Elementary eigenfunctions of LiH³⁺ at E = −1/8

An electron in ℝ³ has H = −½Δ − 3/r_A − 1/r_B in atomic units, with A and B fixed R apart. In ξ = (r_A+r_B)/R and η = (r_B−r_A)/R, some eigenfunctions are an exponential times a polynomial. At which distances does that happen for axial angular momentum 3 and energy −1/8? Which levels are these, and what bounds follow at other R?

Bounds are rounded outwards (lower ones down, upper ones up). Slacks come from the printed bounds.

Put p = (1/4)R and ψ = (x+iy)³f(ξ)g(η), with AB along z. Then 2r_Ar_B(H + 1/8) acts on fg as X + Y, where
X = −(ξ²−1)∂² − 8ξ∂ + p²(ξ²−1) − 16pξ and Y = −(1−η²)∂² + 8η∂ + p²(1−η²) − 8pη,
the last coefficients being R times the charges' sum 4 and difference 2. A solution needs Xf = αf and Yg = −αg. With s = ξ − 1, X acts as follows on the powers of s that multiply e^(−ps):
1 → −8p − 8ps,
s → −8 + (−4p − 8)s − 6ps²,
s² → −20s − 18s² − 4ps³,
s³ → −36s² + (4p − 30)s³ − 2ps⁴,
s⁴ → −56s³ + (8p − 44)s⁴.
So it keeps polynomials of degree 4. In w = −η − 1, −Y has the same form, and keeps those of degree 0:
1 → 0.

The constant forces α = 0. The leading minors of minus the 5×5 tridiagonal matrix are
8p,
32p²,
−384p²,
−3072p³ − 11520p²,
24576p⁴ − 506880p².
The last vanishes, for p ≠ 0, exactly when 8p² − 165 = 0. That has one positive root. The zeros of f on ξ > 1 and of g on |η| < 1 then say which level it is, by Sturm's theorem, and it is named after its united-atom limit.

p ≈ 4.541, R₀ in [18.165, 18.166], α = 0: f ≈ (ξ+0.71)(ξ−1.32)(ξ−1.77)(ξ−2.47)e^(−pξ) has 3 nodes and g ≈ e^(pη) has no node, so this is 7fφ.

By the virial theorem the product RE falls along a level as R grows. So (−1/8)R₀/R is a lower bound at every R < R₀, and an upper bound at every R > R₀. Here it is beside enclosures from long Laguerre and Legendre series with proved tails, the slack being its distance from their nearer end:
level | R | bound | enclosure | slack/(−E)
7fφ | 17 | E ≥ −0.1336 | [−0.1264, −0.1263] | 5.7%
7fφ | 19 | E ≤ −0.1195 | [−0.1242, −0.1241] | 3.7%